Four electrons in a triple well, in one dimension

Four electrons (ħ = m = 1) move in the continuum on the whole line, in the potential v(x) = −7 exp(−(x + 2.5)²) − 6 exp(−x²) − 7 exp(−(x − 2.5)²). They have the softened Coulomb repulsion w(r) = 1/√(r² + 0.0625). E is the lowest singlet, and E′ the lowest triplet.

Bounds, including those on v, orbital energies and Onsager's cost, are rounded outwards (lower ones down, upper ones up). Gaps come from the printed numbers.

Cutting the line at ±8 with Neumann conditions can only lower E, and v ≥ −0.001 outside. With one, two, three or four electrons out there, their repulsion dropped and the rest bounded as below, the energy is at least −14.299 − 0.001 = −14.300, −10.547 − 2 × 0.001 = −10.549, −5.379 − 3 × 0.001 = −5.382 or −4 × 0.001 = −0.004. So a lower bound for |x| < 8 holds on the whole line, up to −14.300.

Inside the cuts, orbitals 1 to 8 have energies of at least −5.379, −5.375, −4.595, −2.868, −2.579, −1.820, −0.762, −0.162. Dropping w gives E ≥ −2 × 5.379 − 2 × 5.375 = −21.508.

Onsager: w is positive definite, so the four electrons with countercharges 1, 0.6 and 1 at −2.5, 0 and 2.5 have energy ≥ 0, self-terms included. In place of their repulsion, v gains w(|x + 2.5|) + 0.6w(|x|) + w(|x − 2.5|), at a cost of ½(4 + 1² + 0.6² + 1²)w(0) + 1.2w(2.5) + w(5) ≤ 13.398. The new levels inside the cuts give E ≥ −2 × 2.506 − 2 × 2.421 − 13.398 = −23.252, worse than dropping w.

A preliminary trial state gives E ≤ −16.89. Bazley's inequality w ≥ P[P(w + c)⁻¹P]⁻¹P − c holds for any projection P and shift c > 0. If P keeps the orbital products with energy under the cutoff −16.89 + 6c, all others stay at or above −16.89, and a finite matrix gives the bound. Projected singly, the pairs in the orbitals (1,1,2,2), even or odd under exchange, would trade means for harmonic means:
pair | number | ⟨w⟩ | 1/⟨1/(w + 0.2)⟩ − 0.2
(1,1) even | 1 | 1.223 | 0.472
(1,2) odd | 3 | 1.231 − 1.023 ≈ 0.208 | 0.205
(1,2) even | 1 | 1.231 + 1.023 ≈ 2.254 | 1.775
(2,2) even | 1 | 1.238 | 0.473
First order is about −21.508 + 1.223 + 3 × 0.208 + 2.254 + 1.238 ≈ −16.169. The cutoff −15.69 keeps 56 singlets and gives −17.200. The best trial state's main configurations in the first eight orbitals have these uncertified weights.
orbitals | energy | in that matrix's lowest state | in the best trial state
(1,2,2,3) | −5.379 − 2 × 5.375 − 4.595 = −20.724 | 0.7842 | 0.7997
(1,1,2,2) | −2 × 5.379 − 2 × 5.375 = −21.508 | 0.1957 | 0.1550
(1,2,3,6) | −5.379 − 5.375 − 4.595 − 1.820 = −17.169 | 0.0034 | 0.0063
(1,1,3,3) | −2 × 5.379 − 2 × 4.595 = −19.948 | 0.0028 | 0.0045
(1,1,2,6) | −2 × 5.379 − 5.375 − 1.820 = −17.953 | 0.0025 | 0.0036
(1,2,3,8) | −5.379 − 5.375 − 4.595 − 0.162 = −15.511 | left out | 0.0035
(2,3,4,5) | −5.375 − 4.595 − 2.868 − 2.579 = −15.417 | left out | 0.0030
all others | – | 0.0114 | 0.0244

Rayleigh–Ritz with walls at ±8 gives upper bounds, and gaps are relative to w's effect, 4.58.
c | cutoff | Neumann states | lower | upper | gap | time
0.2 | −15.69 | 56 | −17.20 | −16.84 | 7.9% | 40 ms
0.5 | −13.89 | 136 | −17.09 | −16.90 | 4.1% | 60 ms
1 | −10.89 | 468 | −17.020 | −16.922 | 2.1% | 0.17 s
1.5 | −7.89 | 1290 | −16.989 | −16.930 | 1.3% | 0.93 s
At the fixed cutoff −10.89, c = 0.05 gives −17.081, c = 0.5 gives −17.043, c = 1 gives −17.020 and c = 1.1 gives only the omitted states' −10.89 − 6 × 1.1 = −17.49. Altogether −16.989 ≤ E ≤ −16.930.

The same method encloses the other states.
state | bound without w (inside the cuts) | main orbitals and weight | lower | upper | minus E
lowest triplet | −20.728 | (1,1,2,3), 96% | −16.969 | −16.874 | [−0.039, 0.115]
lowest quintet | −18.217 | (1,2,3,4), 98% | −15.310 | −15.299 | [1.620, 1.690]

Other repulsions give:
w | E | E′ − E (≥ 0 by Lieb–Mattis)
0.1/√(r² + 0.0625) | [−20.9796, −20.9746] | [0.6455, 0.6531]
0.25/√(r² + 0.0625) | [−20.215, −20.192] | [0.446, 0.482]
0.5/√(r² + 0.0625) | [−19.005, −18.956] | [0.142, 0.248]
1.5/√(r² + 0.0625) | [−15.25, −15.11] | [0, 0.18]